Raising a lower bound with cutting planes, one fixed square at a time: 6 electrons in 5 orbitals of aminocarbene with the three bonds at N each 32° out of plane

Aminocarbene (CH₃N, SMILES [CH]N), with the three bonds at N each 32° out of plane. Bond lengths in Å: C–N 1.29; N–H4 1.03. We keep 6 electrons in 5 localized RHF/def2-SVP orbitals, and freeze the other 10. Filled in the mean field: 1 = σ(N–H4), 2 = sp(N), 3 = sp(C). Empty: 4 = π*(C–N), 5 = σ*(N–H4).

Let a_p and b_p remove an up and a down electron from orbital p, and E_pq = a_p†a_q + b_p†b_q. Then H = Σ h_pq E_pq + ½ Σ (pq|rs) (E_pq E_rs − δ_qr E_ps) is defined by these rounded integrals, with h_pq = h_qp and (pq|rs) = (qp|rs) = (rs|pq). Any others are set to zero. That can drop small repulsion integrals. With that and the rounding, this H is only a model of the active space. Energies are in millihartree.
h11 = −3055, h22 = −2835, h33 = −2175, h44 = −2182, h55 = −2089, h12 = −123, h13 = 98, h14 = −61, h15 = −340, h23 = 31, h24 = 115, h25 = −56, h34 = 17, h35 = 19, h45 = −11
(11|11) = 733, (11|22) = 508, (11|33) = 274, (11|44) = 355, (11|55) = 659, (22|22) = 674, (22|33) = 295, (22|44) = 392, (22|55) = 491, (33|33) = 633, (33|44) = 516, (33|55) = 261, (44|44) = 572, (44|55) = 335, (55|55) = 651
(12|12) = 38, (13|13) = 3, (14|14) = 17, (15|15) = 166, (23|23) = 5, (24|24) = 68, (25|25) = 33, (34|34) = 65, (35|35) = 5, (45|45) = 9
(11|12) = 43, (11|13) = −11, (11|14) = 58, (11|15) = 36, (11|24) = −53, (11|25) = 39, (11|34) = −11, (11|35) = −22, (11|45) = 7, (22|12) = 27, (22|13) = −11, (22|14) = 21, (22|15) = 135, (22|23) = −2, (22|24) = −119, (22|25) = 13, (22|35) = −9, (22|45) = 19, (33|12) = −23, (33|14) = −30, (33|15) = 33, (33|23) = −3, (33|24) = 65, (33|25) = −12, (33|35) = 32, (44|12) = −21, (44|13) = −6, (44|14) = −27, (44|15) = 52, (44|23) = −3, (44|24) = 49, (44|25) = −9, (44|34) = 2, (44|35) = 17, (44|45) = 5, (55|12) = 31, (55|13) = −7, (55|14) = 51, (55|15) = 9, (55|24) = −59, (55|25) = 31, (55|34) = −9, (55|35) = −22, (55|45) = 4
(12|14) = 2, (12|15) = 12, (12|24) = −14, (12|25) = 31, (12|35) = −2, (12|45) = −7, (13|15) = −11, (13|23) = −2, (13|24) = 2, (13|34) = −7, (13|45) = −2, (14|15) = 2, (14|24) = −17, (14|35) = −6, (14|45) = 5, (15|24) = −37, (15|25) = 5, (15|34) = 3, (15|45) = 25, (23|24) = −2, (23|34) = 17, (24|25) = −4, (24|34) = −5, (24|35) = 8, (24|45) = −8, (25|34) = −2, (25|35) = −2, (25|45) = −8, (34|45) = 4

E₀ is the lowest energy of this finite-basis H for 6 electrons with total spin 0. ⟨H⟩ is linear in the moments γ_pq = ⟨E_pq⟩ and Γ(pq|rs) = ⟨E_pq E_rs⟩ − δ_qr γ_ps, the spin-free one- and two-electron reduced density matrices (RDMs). As H is real, we can take the state to be real, with γ_pq = γ_qp and Γ(pq|rs) = Γ(rs|pq) = Γ(qp|sr). Minimizing ⟨H⟩ over all values of the moments that meet a chosen set of necessary conditions is a semidefinite program, and gives a lower bound (the variational 2-RDM method, or bootstrap).

Our operators are the excitations E_pq, the triplet excitations M_pq = √6 b_p†a_q, the singlet pairs S_pq = b_q a_p + b_p a_q, the triplet pairs T_pq = √6 a_q a_p, the hole pairs S† and T†, and c_p = √2 a_p and c†. The square roots only clear fractions. Averaging a state over all directions of its spin leaves γ and Γ unchanged, so we always do so, for trial states too. Then γ and Γ determine the averages of our operators' products, through ⟨a_p†a_q⟩ = γ_pq/2, ⟨a_p†b_r†b_s a_q⟩ = [2Γ(pq|rs) + Γ(ps|rq)]/6 and ⟨a_p†a_r†a_s a_q⟩ = [Γ(pq|rs) − Γ(ps|rq)]/6, and the same with a and b exchanged.

The N-representability conditions that we impose are:
- Sum rules, two for the number of electrons and one for the total spin: Σ γ_pp = 6, Σ_r Γ(pq|rr) = 5γ_pq and Σ_r Γ(pr|rq) = −γ_pq.
- The square O†O has ⟨O†O⟩ ≥ 0 for every real combination O of the operators in a chosen basis, so that their moment matrix ⟨A†B⟩ is positive semidefinite. It has a block for each type of operator, and the constant 1 counts as type E. Complete blocks give the P (S, T), Q (S†, T†) and G (E, M) conditions.

For a cubic operator O, the three-body terms cancel in the anticommutator {O†, O} = O†O + OO†, which we take as its square. So ⟨{O†, O}⟩ ≥ 0 is one more condition on the same moments (Erdahl). Cubic operators in the basis get blocks of their own, with entries ⟨{A†, B}⟩. The blocks Ec and Ma hold the products E_pq c_r (spin 1/2) and M_pq a_r (spin 3/2), and if complete they give the T2 condition. Sc and Ta hold S_pq c_r (spin 1/2) and T_pq a_r (spin 3/2), and give T1. Not all are independent, as S_pq c_r + S_qr c_p + S_rp c_q = 0.

This H is small enough to diagonalize, so we do that first. To make a trial state, we take the main kets of the exact lowest state, and optimize and round their amplitudes. This trial state, which we don't normalize, gives an upper bound. In its kets, pq creates the singlet pair a_p†b_q† + a_q†b_p†, and pp creates a_p†b_p†.
ψ = 1000|11 22 33⟩ − 132|11 22 44⟩ − 93|22 33 55⟩ − 54|11 33 44⟩ + 21|15 24 33⟩ + 17|11 22 34⟩ + 17|11 24 33⟩ − 17|11 33 55⟩ − 17|12 33 44⟩ + 13|22 44 55⟩ − 11|22 33 44⟩ + 10|13 22 44⟩ − 9|11 24 35⟩ + 8|14 22 35⟩ + 6|11 22 45⟩ + 5|13 22 55⟩ − 5|15 33 44⟩ + 5|33 44 55⟩ − 4|11 22 35⟩ + 4|15 22 44⟩ − 3|11 23 44⟩ + 3|11 44 55⟩ − 3|15 22 33⟩ − 2|11 22 55⟩ + 2|11 33 45⟩ + 2|11 35 44⟩ − 2|12 33 55⟩ − 2|14 22 55⟩ + |13 24 55⟩ − |14 33 55⟩ − |22 34 55⟩
Its energy is U ≈ −9906.840, and its correlation energy, counted from its first ket, is 33. The orbitals hold 1.98, 1.99, 1.96, 0.05 and 0.02 electrons. By the gap we mean U minus the lower bound, and by a gain or loss a rise or fall of the lower bound. We also use E₀ to judge our progress and decide when to stop.

We start with every linear and quadratic operator in the basis. The bound is then −9908.606.

Instead of enlarging the basis, we now add cutting planes: single conditions ⟨{O†, O}⟩ ≥ 0, in which O has up to 4 terms with fixed coefficients. The most violated cut on a few operators is the lowest eigenvector of their moment matrix at the minimizer. We also try 1 − θ times that matrix plus θ times the trial state's, which favours an O that nearly annihilates ψ. The eigenvectors are scaled and rounded to integers.

If the square averages to −v at the minimizer and to s in ψ, then moving the minimizer a fraction v/(v + s) of the way to ψ satisfies the cut. So its gain has the ceiling gap × v/(v + s). At each step we search the cubic operators for small sets that give a violated cut, and shortlist up to ten by cheap estimates that use ψ. We make their cuts for θ = 0, 0.5, 0.8 and 0.95, and discard any that the minimizer satisfies. We try the rest by solving again, and keep the best. Those that we show or work through are picked afterwards: the winner, and a random sample that favours cuts from the same set. Choices are made before rounding, and ties or very near ties are broken arbitrarily. Gains, losses and computed bounds follow from the rounded gaps, so a very small gain or loss shows as zero. Moments, matrix entries, weights and other diagnostics are each rounded from unrounded values, so they can disagree in the last digits, or show as zero when small. Numbers are computed in floating point unless they are called proved. Proved bounds are rounded outwards, and the windows between them come from the printed numbers, as do percentages. By the minimizer we mean the optimal moments, taken near their analytic centre if they aren't unique.

The dual solution is a certificate: it writes ⟨H⟩ as the bound plus nonnegative terms, such as weighted squares. A term's slack is its value in ψ, so the slacks add up to the gap and show where the bound, or ψ, falls short. In a tight certificate, an operator's square can therefore have a large weight only if the operator nearly annihilates ψ. A certificate's split into squares isn't unique, so squares that we quote in different places can come from different splits.

Step 1. The gap is 1.766. We try 18 cuts, and show 3.
Terms with most slack, taking at most one from each block: the square of E24 − 0.81 E55 − 0.8 E11 + 0.67 + … with weight 97 has 0.46; the square of M23 + 0.79 M21 − 0.63 M22 − 0.55 M45 + … with weight 13 has 0.26.
The minimizer has Γ(44|55) = 0.021 (0.003 in ψ). For A = M41a5, B = M11a2 and C = M21a2,
⟨{A†, A}⟩ = 3γ44 − 2Γ(11|44) + Γ(11|55) − Γ(14|41) − Γ(15|51) − 2Γ(44|55) − Γ(45|54) = −0.0015
⟨{A†, B}⟩ = −Γ(12|54) − 2Γ(14|52) = −0.0067, ⟨{B†, B}⟩ = 3γ11 − 3Γ(11|11) − Γ(11|22) − 2Γ(12|21) = 0.007
⟨{A†, C}⟩ = −Γ(22|45) − 2Γ(24|52) = 0.0037, ⟨{B†, C}⟩ = 3γ12 − 3Γ(11|12) − 3Γ(12|22) = 0.004, ⟨{C†, C}⟩ = 3γ22 − Γ(11|22) − 2Γ(12|21) − 3Γ(22|22) = 0.011
In ψ, these entries are 0.0054; −0.0029, 0.0069; 0.0017, −0.001, 0.008.
θ | O | ⟨{O†, O}⟩ | in ψ | ceiling | gain
0 | 3A + 2B − C | −0.093 | 0.043 | 1.21 | 0.134
0.5 | 2 M41a5 + M11a2 | −0.026 | 0.017 | 1.07 | 0.096
0 | 7 M23a4 + 3 M32a4 − 2 M43a4 − M31a4 | −0.29 | 0.13 | 1.22 | 0.090
We keep the square of 3 M41a5 + 2 M11a2 − M21a2. Since M41a5 takes an electron from the nearly empty σ*(N–H4), and its adjoint puts an electron into the nearly full σ(N–H4), both nearly annihilate ψ, and its square averages to only 0.0054 there.

Step 2. The gap is 1.632. We try 14 cuts, and show 6.
The minimizer has Γ(35|53) = −0.014 (−0.019 in ψ; coefficient 5 in ⟨H⟩, counting every term with this moment) and Γ(12|33) = 0.0022 (0.0053 in ψ; coefficient −46 in ⟨H⟩). For A = M31a5, B = M32a5, C = M23a5 and D = M13a5,
⟨{A†, A}⟩ = 3γ33 − 2Γ(11|33) + Γ(11|55) − Γ(13|31) − Γ(15|51) − 2Γ(33|55) − Γ(35|53) = 0.00178
⟨{A†, B}⟩ = −2Γ(12|33) + Γ(12|55) − Γ(13|32) − Γ(15|52) = −0.0006, ⟨{B†, B}⟩ = 3γ33 − 2Γ(22|33) + Γ(22|55) − Γ(23|32) − Γ(25|52) − 2Γ(33|55) − Γ(35|53) = 0.0325
⟨{A†, C}⟩ = −3Γ(13|23) = 0.0144, ⟨{B†, C}⟩ = −3Γ(23|23) = −0.0445, ⟨{C†, C}⟩ = 3γ22 − 2Γ(22|33) − 2Γ(22|55) − Γ(23|32) − Γ(25|52) + Γ(33|55) − Γ(35|53) = 0.103
⟨{A†, D}⟩ = −3Γ(13|13) = −0.0113, ⟨{B†, D}⟩ = −3Γ(13|23) = 0.014, ⟨{C†, D}⟩ = 3γ12 − 2Γ(12|33) − 2Γ(12|55) − Γ(13|32) − Γ(15|52) = 0.001, ⟨{D†, D}⟩ = 3γ11 − 2Γ(11|33) − 2Γ(11|55) − Γ(13|31) − Γ(15|51) + Γ(33|55) − Γ(35|53) = 0.135
In ψ, these entries are 0.00269; −0.0064, 0.025; 0.0123, −0.042, 0.108; −0.0096, 0.012, −0.001, 0.153.
θ | O | ⟨{O†, O}⟩ | in ψ | ceiling | gain
0 | 7A − 3B − 2C + D | −0.23 | 0.16 | 0.96 | 0.028
0.5 | 9A − 2C − 2B + D | −0.30 | 0.14 | 1.11 | 0.035
0.8 | 12A − 2C + D − B | −0.32 | 0.14 | 1.14 | 0.022
0.95 | 19A − 2C + D + B | −0.12 | 0.23 | 0.56 | 0.000
0.95 | 9 S25c1 − 2 S12c5 − S12c4 | −0.19 | 0.27 | 0.67 | 0.017
0.8 | 2 S25c1 − S12c5 − S45c1 | −0.015 | 0.019 | 0.72 | 0.020
We keep the square of 9 M31a5 − 2 M23a5 − 2 M32a5 + M13a5. Since M32a5 takes an electron from the nearly empty σ*(N–H4), and its adjoint puts an electron into the nearly full sp(N), both nearly annihilate ψ, and its square averages to only 0.025 there.

Step 3. The gap is 1.597. We try 19 cuts, and show 7.
The minimizer has γ55 = 0.0227 (0.0203 in ψ). For A = S25c1, B = S12c5, C = S24c1 and D = S33c5,
⟨{A†, A}⟩ = 4 − 2γ11 − 2γ22 − 2γ55 + Γ(11|22) + Γ(11|55) + 2Γ(22|55) + 2Γ(25|52) = −0.0009
⟨{A†, B}⟩ = −2 + γ11 + γ22 + γ55 − Γ(11|22) − Γ(12|21) + Γ(15|51) − Γ(22|55) − Γ(25|52) = 0.0026, ⟨{B†, B}⟩ = 4 − 2γ11 − 2γ22 − 2γ55 + 2Γ(11|22) + Γ(11|55) + 2Γ(12|21) + Γ(22|55) = 0.0025
⟨{A†, C}⟩ = −2γ45 + Γ(11|45) + 2Γ(22|45) + 2Γ(24|52) = −0.008, ⟨{B†, C}⟩ = γ45 + Γ(14|51) − Γ(22|45) − Γ(24|52) = 0.005, ⟨{C†, C}⟩ = 4 − 2γ11 − 2γ22 − 2γ44 + Γ(11|22) + Γ(11|44) + 2Γ(22|44) + 2Γ(24|42) = 0.08
⟨{A†, D}⟩ = −2Γ(13|23) = 0.009, ⟨{B†, D}⟩ = 4Γ(13|23) = −0.0175, ⟨{C†, D}⟩ = 0, ⟨{D†, D}⟩ = 8 − 8γ33 − 4γ55 + 4Γ(33|33) + 4Γ(33|55) = 0.18
In ψ, these entries are 0.0033; 0.0002, 0.005; −0.0053, 0.004, 0.08; 0.008, −0.0164, 0, 0.21.
θ | O | ⟨{O†, O}⟩ | in ψ | ceiling | gain
0 | 7A − 5B + C − D | −0.37 | 0.17 | 1.09 | 0.068
0.5 | 8A − 6B + C − D | −0.50 | 0.20 | 1.14 | 0.072
0.95 | 9A − 6B + C − D | −0.58 | 0.23 | 1.14 | 0.074
0.8 | 8 M41a5 − 3 M21a3 − 2 M31a2 − M43a5 | −0.23 | 0.35 | 0.63 | 0.039
0 | 7 M41a5 + 2 M41a4 + 2 M44a5 − M43a5 | −0.23 | 0.26 | 0.75 | 0.046
0.95 | 8 S25c1 − 2 S12c5 + S24c1 | −0.20 | 0.20 | 0.80 | 0.034
0.95 | 3 S25c1 − S12c5 − S24c5 − S45c1 | −0.033 | 0.035 | 0.78 | 0.026
We keep the square of 9 S25c1 − 6 S12c5 + S24c1 − S33c5.

Step 4. The gap is 1.523. We try 19 cuts, and show 7.
The minimizer has Γ(44|55) = 0.017 (0.003 in ψ) and Γ(11|14) = −0.0030 (0.0001 in ψ; coefficient 116 in ⟨H⟩). For A = M11a5, B = M41a5, C = M44a5 and D = M31a4,
⟨{A†, A}⟩ = 3γ11 − 3Γ(11|11) − Γ(11|55) − 2Γ(15|51) = 0.00408
⟨{A†, B}⟩ = 3γ14 − 3Γ(11|14) − 2Γ(14|55) − Γ(15|54) = 0.0038, ⟨{B†, B}⟩ = 3γ44 − 2Γ(11|44) + Γ(11|55) − Γ(14|41) − Γ(15|51) − 2Γ(44|55) − Γ(45|54) = 0.0016
⟨{A†, C}⟩ = −Γ(11|44) − 2Γ(14|41) = −0.0020, ⟨{B†, C}⟩ = −3Γ(14|44) + Γ(14|55) − Γ(15|54) = −0.0048, ⟨{C†, C}⟩ = 3γ44 − 3Γ(44|44) − Γ(44|55) − 2Γ(45|54) = 0.012
⟨{A†, D}⟩ = −2Γ(13|45) − Γ(15|43) = −0.02776, ⟨{B†, D}⟩ = −3Γ(34|54) = −0.007, ⟨{C†, D}⟩ = Γ(13|45) + 2Γ(15|43) = 0.020, ⟨{D†, D}⟩ = 3γ33 − 2Γ(11|33) + Γ(11|44) − Γ(13|31) − Γ(14|41) − 2Γ(33|44) − Γ(34|43) = 0.136
In ψ, these entries are 0.00321; 0.0001, 0.0054; −0.0008, −0.0008, 0.010; −0.0107, −0.0033, 0.011, 0.155.
θ | O | ⟨{O†, O}⟩ | in ψ | ceiling | gain
0 | 5A − 4B − 2C + D | −0.18 | 0.24 | 0.65 | 0.041
0.5 | 6A − 3B + D − C | −0.16 | 0.20 | 0.68 | 0.057
0.8 | 9A − 2B + D | −0.14 | 0.25 | 0.55 | 0.021
0.95 | 10A + D | −0.011 | 0.26 | 0.062 | 0.000
0.8 | 9 M51a5 − 2 M41a5 − M11a4 + M43a5 | −0.054 | 0.13 | 0.45 | 0.002
0.8 | 9 M51a5 − M11a4 + M43a5 | −0.034 | 0.14 | 0.30 | 0.001
0.95 | 40 M22a4 − M41a2 | −0.79 | 0.72 | 0.80 | 0.004
We keep the square of 6 M11a5 − 3 M41a5 + M31a4 − M44a5.

Step 5. The gap is 1.466. We try 15 cuts, and show 7.
Slack in each block or other part of the certificate, leaving out any that rounds to zero: E 0.58, M 0.18, S 0.12, S† 0.17, T† 0.14, cuts 0.28.
The minimizer has Γ(44|55) = 0.015 (0.003 in ψ) and Γ(13|45) = 0.012 (0.004 in ψ; coefficient −4 in ⟨H⟩). For A = M51a5, B = M41a5, C = M43a5 and D = M44a5,
⟨{A†, A}⟩ = 3γ55 − Γ(11|55) − 2Γ(15|51) − 3Γ(55|55) = 0.00454
⟨{A†, B}⟩ = 3γ45 − 2Γ(11|45) − Γ(14|51) − 3Γ(45|55) = 0.00033, ⟨{B†, B}⟩ = 3γ44 − 2Γ(11|44) + Γ(11|55) − Γ(14|41) − Γ(15|51) − 2Γ(44|55) − Γ(45|54) = 0.0015
⟨{A†, C}⟩ = −2Γ(13|45) − Γ(15|43) = −0.02697, ⟨{B†, C}⟩ = −2Γ(13|44) + Γ(13|55) − Γ(14|43) − Γ(15|53) = 0.0097, ⟨{C†, C}⟩ = 3γ44 − 2Γ(33|44) + Γ(33|55) − Γ(34|43) − Γ(35|53) − 2Γ(44|55) − Γ(45|54) = 0.137
⟨{A†, D}⟩ = −2Γ(14|45) − Γ(15|44) = −0.0007, ⟨{B†, D}⟩ = −3Γ(14|44) + Γ(14|55) − Γ(15|54) = −0.0025, ⟨{C†, D}⟩ = −3Γ(34|44) + Γ(34|55) − Γ(35|54) = 0.0155, ⟨{D†, D}⟩ = 3γ44 − 3Γ(44|44) − Γ(44|55) − 2Γ(45|54) = 0.014
In ψ, these entries are 0.00203; 0.00003, 0.0054; −0.0107, 0.0069, 0.156; −0.0008, −0.0008, 0.0135, 0.010.
θ | O | ⟨{O†, O}⟩ | in ψ | ceiling | gain
0 | 4A − 3B + C − D | −0.085 | 0.094 | 0.70 | 0.021
0.5 | 5A − 3B + C − D | −0.10 | 0.092 | 0.76 | 0.019
0.8 | 8A − 2B + C − D | −0.063 | 0.10 | 0.57 | 0.004
0.95 | 9A − 2B + C − D | −0.040 | 0.11 | 0.39 | 0.001
0.5 | 7 M11a4 + 4 M13a4 − 2 M12a5 − M32a4 | −0.13 | 0.18 | 0.61 | 0.010
0.5 | 40 M22a4 − M41a2 | −1.1 | 0.72 | 0.89 | 0.007
0 | 4 M51a5 − 3 M41a5 + M43a5 | −0.058 | 0.11 | 0.51 | 0.010
We keep the square of 4 M51a5 − 3 M41a5 + M43a5 − M44a5.

Step 6. The gap is 1.445. We try 19 cuts, and show 7.
The minimizer has γ55 = 0.0228 (0.0203 in ψ) and Γ(12|12) = 0.0068 (0.0043 in ψ; coefficient 38 in ⟨H⟩). For A = S11c5, B = S35c1 and C = S22c5,
⟨{A†, A}⟩ = 8 − 8γ11 − 4γ55 + 4Γ(11|11) + 4Γ(11|55) = 0.0074
⟨{A†, B}⟩ = 2γ13 − 2Γ(11|13) − 2Γ(13|55) − 2Γ(15|53) = 0.0033, ⟨{B†, B}⟩ = 4 − 2γ11 − 2γ33 − 2γ55 + Γ(11|33) + Γ(11|55) + 2Γ(33|55) + 2Γ(35|53) = 0.009
⟨{A†, C}⟩ = 4Γ(12|12) = 0.0271, ⟨{B†, C}⟩ = −2Γ(12|32) = −0.003, ⟨{C†, C}⟩ = 8 − 8γ22 − 4γ55 + 4Γ(22|22) + 4Γ(22|55) = 0.093
In ψ, these entries are 0.00499; 0.00144, 0.0056; 0.01713, −0.0024, 0.093.
θ | O | ⟨{O†, O}⟩ | in ψ | ceiling | gain
0 | 7A − 3B − 2C | −0.12 | 0.10 | 0.79 | 0.008
0.5 | 4A − 2B − C | −0.034 | 0.026 | 0.82 | 0.005
0.8 | 5A − 2B − C | −0.035 | 0.030 | 0.78 | 0.003
0.5 | 7 M51a5 − 3 M11a3 + M43a5 | −0.086 | 0.061 | 0.85 | 0.009
0.5 | 8 M11a5 + 5 M54a5 − M12a5 + M31a4 | −0.091 | 0.15 | 0.55 | 0.005
0.5 | 8 M51a5 + 7 M11a5 + M31a4 + M43a5 | −0.15 | 0.25 | 0.54 | 0.011
0 | 6 S11c5 − 3 S35c1 − 2 S22c5 − S24c1 | −0.13 | 0.086 | 0.87 | 0.013
We keep the square of 6 S11c5 − 3 S35c1 − 2 S22c5 − S24c1.

Step 7. The gap is 1.432. We try 12 cuts, and show 5.
The minimizer has Γ(13|45) = 0.010 (0.004 in ψ; coefficient −4 in ⟨H⟩). For A = M11a5, B = M23a4, C = M32a4 and D = M31a4,
⟨{A†, A}⟩ = 3γ11 − 3Γ(11|11) − Γ(11|55) − 2Γ(15|51) = 0.0041
⟨{A†, B}⟩ = 0, ⟨{B†, B}⟩ = 3γ22 − 2Γ(22|33) − 2Γ(22|44) − Γ(23|32) − Γ(24|42) + Γ(33|44) − Γ(34|43) = 0.0211
⟨{A†, C}⟩ = 0, ⟨{B†, C}⟩ = −3Γ(23|23) = −0.0449, ⟨{C†, C}⟩ = 3γ33 − 2Γ(22|33) + Γ(22|44) − Γ(23|32) − Γ(24|42) − 2Γ(33|44) − Γ(34|43) = 0.1064
⟨{A†, D}⟩ = −2Γ(13|45) − Γ(15|43) = −0.0240, ⟨{B†, D}⟩ = −3Γ(13|23) = 0.0130, ⟨{C†, D}⟩ = −2Γ(12|33) + Γ(12|44) − Γ(13|32) − Γ(14|42) = 0.0058, ⟨{D†, D}⟩ = 3γ33 − 2Γ(11|33) + Γ(11|44) − Γ(13|31) − Γ(14|41) − 2Γ(33|44) − Γ(34|43) = 0.140
In ψ, these entries are 0.0032; 0, 0.01995; 0, −0.04186, 0.1052; −0.0107, 0.0123, −0.0004, 0.155.
θ | O | ⟨{O†, O}⟩ | in ψ | ceiling | gain
0 | 8A − 7B − 3C + 2D | −0.27 | 0.31 | 0.67 | 0.041
0.5 | 5A − 5B − 2C + D | −0.10 | 0.089 | 0.76 | 0.040
0.8 | 7B − 6A + 3C − D | −0.11 | 0.14 | 0.63 | 0.023
0.5 | 9 M41a5 − M31a2 + M42a5 + M51a4 | −0.17 | 0.32 | 0.50 | 0.034
0 | 9 M41a5 − M31a2 + M51a4 | −0.048 | 0.36 | 0.168 | 0.002
We keep the square of 8 M11a5 − 7 M23a4 − 3 M32a4 + 2 M31a4.

Step 8. The gap is 1.391. We try 14 cuts, and show 5.
The minimizer has Γ(22|44) = 0.0769 (0.0749 in ψ). For A = M22a4 and B = M41a2,
⟨{A†, A}⟩ = 3γ22 − 3Γ(22|22) − Γ(22|44) − 2Γ(24|42) = 0.00102
⟨{A†, B}⟩ = 3Γ(14|24) = 0.107, ⟨{B†, B}⟩ = 3γ44 + Γ(11|22) − 2Γ(11|44) − Γ(12|21) − Γ(14|41) − 2Γ(22|44) − Γ(24|42) = 5.81
In ψ, these entries are 0.00175; 0.0986, 5.804.
θ | O | ⟨{O†, O}⟩ | in ψ | ceiling | gain
0 | 40A − B | −1.1 | 0.72 | 0.84 | 0.008
0 | 7 M41a5 + 6 M21a5 + 3 M44a5 + 2 M12a5 | −0.076 | 0.45 | 0.201 | 0.002
0 | 7 M41a5 + 3 M44a5 − M31a2 − M43a5 | −0.11 | 0.32 | 0.36 | 0.011
0.5 | 8 M41a5 + 2 M41a4 + 2 M44a5 + M51a4 | −0.14 | 0.29 | 0.45 | 0.014
0.5 | 8 M41a5 + 3 M44a5 + M51a4 | −0.089 | 0.34 | 0.289 | 0.006
We keep the square of 8 M41a5 + 2 M41a4 + 2 M44a5 + M51a4.

Step 9. The gap is 1.377. We try 12 cuts, and show 8.
The minimizer has Γ(22|44) = 0.0779 (0.0749 in ψ). For A = M22a4 and B = M21a4,
⟨{A†, A}⟩ = 3γ22 − 3Γ(22|22) − Γ(22|44) − 2Γ(24|42) = 0.00091
⟨{A†, B}⟩ = −3Γ(12|22) + Γ(12|44) − Γ(14|42) = 0.0079, ⟨{B†, B}⟩ = 3γ22 − 2Γ(11|22) + Γ(11|44) − Γ(12|21) − Γ(14|41) − 2Γ(22|44) − Γ(24|42) = 0.054
In ψ, these entries are 0.00175; 0.00425, 0.068.
θ | O | ⟨{O†, O}⟩ | in ψ | ceiling | gain
0 | 7A − B | −0.012 | 0.094 | 0.156 | 0.001
0.5 | 8A − B | −0.014 | 0.11 | 0.155 | 0.001
0.8 | 9A − B | −0.014 | 0.13 | 0.134 | 0.000
0.95 | 10A − B | −0.013 | 0.16 | 0.103 | 0.000
0 | 10 M21a5 − 9 M22a5 + 4 M21a4 + 3 M12a5 | −0.14 | 0.87 | 0.191 | 0.001
0 | 40 M22a4 − M41a2 | −1.4 | 0.72 | 0.91 | 0.014
0 | 13 M31a5 − 6 M32a5 − 4 M23a5 + 2 M31a4 | −0.17 | 0.62 | 0.30 | 0.003
0.8 | 9 M41a5 + 3 M44a5 − M43a5 + M51a4 | −0.13 | 0.35 | 0.37 | 0.015
We keep the square of 9 M41a5 + 3 M44a5 − M43a5 + M51a4.

Step 10. The gap is 1.362. We try 10 cuts, and show 6.
The minimizer has γ44 = 0.0481 (0.0452 in ψ). For A = S44c2, B = S55c2, C = S33c2 and D = S44c1,
⟨{A†, A}⟩ = 8 − 4γ22 − 8γ44 + 4Γ(22|44) + 4Γ(44|44) = 0.1443
⟨{A†, B}⟩ = 4Γ(45|45) = 0.0211, ⟨{B†, B}⟩ = 8 − 4γ22 − 8γ55 + 4Γ(22|55) + 4Γ(55|55) = 0.091
⟨{A†, C}⟩ = 4Γ(34|34) = −1.055, ⟨{B†, C}⟩ = 4Γ(35|35) = 0.029, ⟨{C†, C}⟩ = 8 − 4γ22 − 8γ33 + 4Γ(22|33) + 4Γ(33|33) = 7.80
⟨{A†, D}⟩ = −4γ12 + 4Γ(12|44) = 0.017, ⟨{B†, D}⟩ = 0, ⟨{C†, D}⟩ = 0, ⟨{D†, D}⟩ = 8 − 4γ11 − 8γ44 + 4Γ(11|44) + 4Γ(44|44) = 0.19
In ψ, these entries are 0.1434; 0.0184, 0.096; −1.031, −0.018, 7.81; 0.007, 0, 0, 0.23.
θ | O | ⟨{O†, O}⟩ | in ψ | ceiling | gain
0 | 15A − 4B + 2C − D | −1.5 | 1.3 | 0.73 | 0.055
0.5 | 15A − 3B + 2C − D | −1.4 | 1.1 | 0.76 | 0.054
0.95 | 22A − 4B + 3C − D | −2.7 | 2.3 | 0.74 | 0.050
0.5 | 2 M11a5 − 2 M41a5 + M22a5 − M52a5 | −0.018 | 0.027 | 0.54 | 0.024
0.5 | 40 M22a4 − M41a2 | −1.8 | 0.72 | 0.97 | 0.024
0.5 | 15 S44c2 − 3 S55c2 + 2 S33c2 | −1.1 | 1.1 | 0.68 | 0.038
We keep the square of 15 S44c2 − 4 S55c2 + 2 S33c2 − S44c1. To see why S44c2 and S33c2 go together, note that S44c2|11 22 44⟩ = S33c2|11 22 33⟩. These kets have amplitudes −132 and 1000 in ψ, so they cancel in S44c2 + 0.13 S33c2. Its square averages to 0.0074 in ψ, against 0.14 for S44c2 alone.

Step 11. The gap is 1.307. We try 13 cuts, and show 7.
The minimizer has Γ(44|55) = 0.018 (0.003 in ψ). For A = M41a5, B = M33a5, C = M52a5 and D = M44a5,
⟨{A†, A}⟩ = 3γ44 − 2Γ(11|44) + Γ(11|55) − Γ(14|41) − Γ(15|51) − 2Γ(44|55) − Γ(45|54) = 0.0041
⟨{A†, B}⟩ = −2Γ(13|34) − Γ(14|33) = −0.00287, ⟨{B†, B}⟩ = 3γ33 − 3Γ(33|33) − Γ(33|55) − 2Γ(35|53) = 0.00375
⟨{A†, C}⟩ = −2Γ(12|54) − Γ(14|52) = −0.0054, ⟨{B†, C}⟩ = −2Γ(23|35) − Γ(25|33) = −0.00113, ⟨{C†, C}⟩ = 3γ55 − Γ(22|55) − 2Γ(25|52) − 3Γ(55|55) = 0.0105
⟨{A†, D}⟩ = −3Γ(14|44) + Γ(14|55) − Γ(15|54) = −0.0032, ⟨{B†, D}⟩ = −Γ(33|44) − 2Γ(34|43) = −0.0027, ⟨{C†, D}⟩ = −2Γ(24|45) − Γ(25|44) = −0.0001, ⟨{D†, D}⟩ = 3γ44 − 3Γ(44|44) − Γ(44|55) − 2Γ(45|54) = 0.0127
In ψ, these entries are 0.0054; −0.00096, 0.00247; −0.0027, −0.0008, 0.00744; −0.0008, −0.0017, 0.0006, 0.0102.
θ | O | ⟨{O†, O}⟩ | in ψ | ceiling | gain
0 | 4A + 3B + 2C + D | −0.057 | 0.059 | 0.64 | 0.014
0.5 | 2B + 2A + D + C | −0.018 | 0.019 | 0.64 | 0.016
0.8 | 3B + 2A + D + C | −0.019 | 0.022 | 0.61 | 0.008
0.95 | 4B + 2A + D + C | −0.012 | 0.031 | 0.36 | 0.001
0 | 3 M41a5 + 2 M11a2 − 2 M11a5 | −0.018 | 0.057 | 0.31 | 0.006
0.5 | 9 M33a5 + 8 M41a5 + 4 M44a5 + M51a4 | −0.15 | 0.34 | 0.40 | 0.005
0 | 4 M41a5 + 3 M33a5 + 2 M52a5 | −0.027 | 0.063 | 0.39 | 0.003
We keep the square of 2 M33a5 + 2 M41a5 + M44a5 + M52a5.

With 11 cuts, the bound is −9908.131 and the gap is 1.291. We stop here, because our limited search finds no candidate that gains much, though a wider one might. These are the cuts' weights in the final certificate, and what each is now worth:
step | gain when added | weight now | loss if removed now
1 | 0.134 | 0 | 0.000
2 | 0.035 | 0.23 | 0.059
3 | 0.074 | 0.25 | 0.063
4 | 0.057 | 0.17 | 0.004
5 | 0.021 | 0.11 | 0.001
6 | 0.013 | 0.33 | 0.034
7 | 0.041 | 0.35 | 0.060
8 | 0.014 | 0 | 0.000
9 | 0.015 | 0.13 | 0.010
10 | 0.055 | 0.055 | 0.039
11 | 0.016 | 1.5 | 0.016
Putting the cuts' terms into the basis instead (29 more operators), so that the solver can choose the coefficients, leaves a gap of 0.960.

For comparison, we can always take the most violated cut that we find, with θ = 0. To offset the factors √6, we divide the violations in blocks Ma and Ta by 1.5 before comparing them. That gives these cuts and gaps: 6 S25c1 − 4 S12c5 − S33c5 → 1.660; 5 M11a5 − 4 M41a5 − 2 M52a5 + M31a4 → 1.586; 6 M31a5 − 3 M32a5 − 2 M23a5 + M13a5 → 1.554; 5 E41c5 + 2 E31c1 − 2 E45c1 − E51c5 → 1.542; 4 M41a5 − 4 M51a5 + 2 M44a5 − M43a5 → 1.529; 8 S11c5 − 4 S35c1 − 3 S22c5 − S24c1 → 1.520; 9 M11a5 − 7 M23a4 − 3 M32a4 + 2 M31a4 → 1.451; 4 S11c5 + 2 S14c5 + 2 S15c3 − S22c5 → 1.425; 8 M41a5 + 3 M41a4 + 3 M44a5 − M43a5 → 1.403; 6 M22a4 + 4 M54a5 + 3 M21a5 − M23a5 → 1.377. After as many cuts, the search above had 1.307.

Completing every cubic block would leave a gap of 0.045.

The sum-of-squares certificate for the conditions that we chose, rounded to rational numbers and verified in exact arithmetic, proves E₀ ≥ −9908.131.

With the trial state, we have proved −9908.131 ≤ E₀ ≤ −9906.839, a window of 1.292, or 3.9% of ψ's correlation energy. Our earlier diagonalization gave E₀ ≈ −9906.880, so the lower bound is off by 1.251 and the upper by 0.041.